A particle in a polyomino of 19 squares

A · · · ·
B C D E F
G H I J K
L M N O P
Q R S · ·

A to S are unit squares. Bound the lowest eigenvalue λ of the continuum −∇² in the lettered region, with ψ = 0 on its walls. Where is the coarse lower bound's slack?

Bounds are rounded outwards (lower ones down, upper ones up). Gaps come from the printed bounds.

Enlarging the region lowers λ, so the enclosing 5×5 box gives λ ≥ π²(1/25 + 1/25) ≥ 0.7895. Rounding it into a disc of the same area 19 also lowers it (Faber–Krahn), so λ ≥ 2.4048²π/19 ≥ 0.9562. Along a wall-to-wall chord of length ℓ, the kinetic energy is at least π²/ℓ² per unit probability. Summed over the axis-parallel chords through a point, 1/ℓ² is 1/25 + 1/25 = 2/25 in B, G and L; 1/25 + 1/16 = 41/400 in C, D, H, I, M and N; 1/25 + 1/9 = 34/225 in E, F, J, K, O, P and Q; 1/16 + 1/9 = 25/144 in R and S; 1/25 + 1 = 26/25 in A. So λ ≥ 2π²/25 ≥ 0.7895.

The inscribed 5×3 rectangle BCDEFGHIJKLMNOP gives λ ≤ 34π²/225 ≤ 1.492. A better trial state mixes the normalized ground states of two rectangles, each extended by zero: u₁ on BCDEFGHIJKLMNOP (5×3, level 1.492) and u₂ on BCDGHILMNQRS (3×4, level 1.714). Where they overlap, (∫uᵢuⱼ, ∫∇uᵢ·∇uⱼ) is (0.652, 0.661) for u₁u₂. These are rounded to the safe side, and ψ = 5u₁ + 3u₂ has ∫ψ² ≥ 53.56 and ∫|∇ψ|² ≤ 72.556, so λ ≤ 1.355.

Hersch's method gives each shared edge its own number p, and adds p∫ψ² over that edge to the energy on one side and −p∫ψ² on the other, which changes nothing in total. Each square then separates into intervals with these Robin coefficients at their ends (∞ at walls), and λ is at least the lowest square's level. The table gives each interval's two coefficients and its ground state, with rounded constants and coordinates measured within the square, and adds up the exact levels, each rounded down.

square | x ends: ground state | y ends: ground state | level ≥
A | (∞, ∞): sin(πx) | (−2.96, ∞): sinh(2.94(1−y)) | 9.869 − 8.665 = 1.204
B | (∞, −0.61): sin(1.04x) | (−0.7, 2.96): sin(0.327(1−y) + 0.11) | 1.082 + 0.106 = 1.188
C | (0.61, −0.11): cos(0.608x − 0.79) | (−0.71, ∞): sin(0.906(1−y)) | 0.369 + 0.821 = 1.190
D | (0.11, 0.29): cos(0.616x − 0.18) | (−0.71, ∞): sin(0.906(1−y)) | 0.379 + 0.821 = 1.200
E | (−0.29, 0.92): sin(0.547(1−x) + 0.54) | (−0.68, ∞): sin(0.949(1−y)) | 0.299 + 0.900 = 1.199
F | (−0.92, ∞): sin(0.486(1−x)) | (−0.66, ∞): sin(0.976(1−y)) | 0.236 + 0.953 = 1.189
G | (∞, −0.8): sin(0.759x) | (0.05, 0.7): cos(0.789y − 0.063) | 0.576 + 0.622 = 1.198
H | (0.8, −0.08): cos(0.725x − 0.83) | (0.08, 0.71): cos(0.815y − 0.098) | 0.525 + 0.663 = 1.188
I | (0.08, 0.34): cos(0.625x − 0.13) | (0.2, 0.71): cos(0.892y − 0.22) | 0.390 + 0.796 = 1.186
J | (−0.34, 0.98): sin(0.502(1−x) + 0.47) | (0.36, 0.68): cos(0.968y − 0.36) | 0.252 + 0.937 = 1.189
K | (−0.98, ∞): sin(0.244(1−x)) | (0.59, 0.66): cos(1.06y − 0.51) | 0.059 + 1.129 = 1.188
L | (∞, −0.78): sin(0.795x) | (0.81, −0.05): cos(0.755y − 0.82) | 0.631 + 0.569 = 1.200
M | (0.78, 0.03): cos(0.806x − 0.77) | (0.83, −0.08): cos(0.737y − 0.84) | 0.649 + 0.542 = 1.191
N | (−0.03, 0.76): cos(0.751x + 0.040) | (1.34, −0.2): sin(0.790y + 0.53) | 0.564 + 0.624 = 1.188
O | (−0.76, 0.98): sinh(0.700(1−x) + 0.90) | (∞, −0.36): sin(1.30y) | −0.490 + 1.692 = 1.202
P | (−0.98, ∞): sin(0.244(1−x)) | (∞, −0.59): sin(1.06y) | 0.059 + 1.133 = 1.192
Q | (∞, −0.77): sin(0.812x) | (∞, −0.81): sin(0.741y) | 0.659 + 0.548 = 1.207
R | (0.77, 0.08): cos(0.838x − 0.74) | (∞, −0.83): sin(0.702y) | 0.702 + 0.492 = 1.194
S | (−0.08, ∞): sin(1.52(1−x)) | (∞, −1.34): sinh(1.05y) | 2.304 − 1.093 = 1.211

Hence λ ≥ 1.186, set by I. Subdividing tightens this. Each row below uses the optimal p on its grid for the lower bound, and Rayleigh–Ritz with piecewise biquadratic functions for the upper one. Graded parts grow as 1:3:5:… from both ends.

parts per side | numbers p | functions | lower | upper | gap/upper | time
1 | 28 | 57 | 1.192 | 1.231 | 3.2% | 8 ms
2 equal | 132 | 265 | 1.207 | 1.226 | 1.5% | 20 ms
4 equal | 568 | 1137 | 1.2160 | 1.2246 | 0.70% | 60 ms
8 equal | 2352 | 4705 | 1.2203 | 1.2240 | 0.30% | 0.2 s
8 graded | 2352 | 4705 | 1.2216 | 1.2238 | 0.18% | 0.2 s
16 graded | 9568 | 19137 | 1.22307 | 1.22365 | 0.047% | 1.3 s

The certificate's 1.186 closes 86% of the gap between Faber–Krahn's 0.9562 and the upper bound 1.22365.

With undivided squares, the best p makes all 19 levels equal, and their Lagrange multipliers act as probabilities. On the best trial state the 19 inequalities have a total slack of 1.22365 − 1.192 ≈ 0.032. The shares, uncertified, are:

square | multiplier | trial probability | slack
I | 18.5% | 18.8% | 1.9%
H | 15.2% | 16.0% | 0.3%
M | 13.5% | 13.5% | 2.0%
N | 13.1% | 12.3% | 65.9%
J | 9.8% | 9.6% | 1.0%
D | 4.7% | 4.9% | 0.1%
C | 3.8% | 4.0% | 0.8%
O | 4.0% | 3.8% | 10.1%
G | 3.2% | 3.5% | <0.1%
L | 3.0% | 3.1% | 0.1%
E | 2.7% | 2.7% | <0.1%
R | 2.8% | 2.5% | 1.0%
K | 1.5% | 1.5% | 0.1%
S | 1.6% | 1.3% | 9.1%
B | 1.0% | 0.9% | 6.7%
Q | 0.6% | 0.6% | <0.1%
P, F (each) | 0.5% | 0.5% | <0.1%
A | <0.1% | <0.1% | 0.9%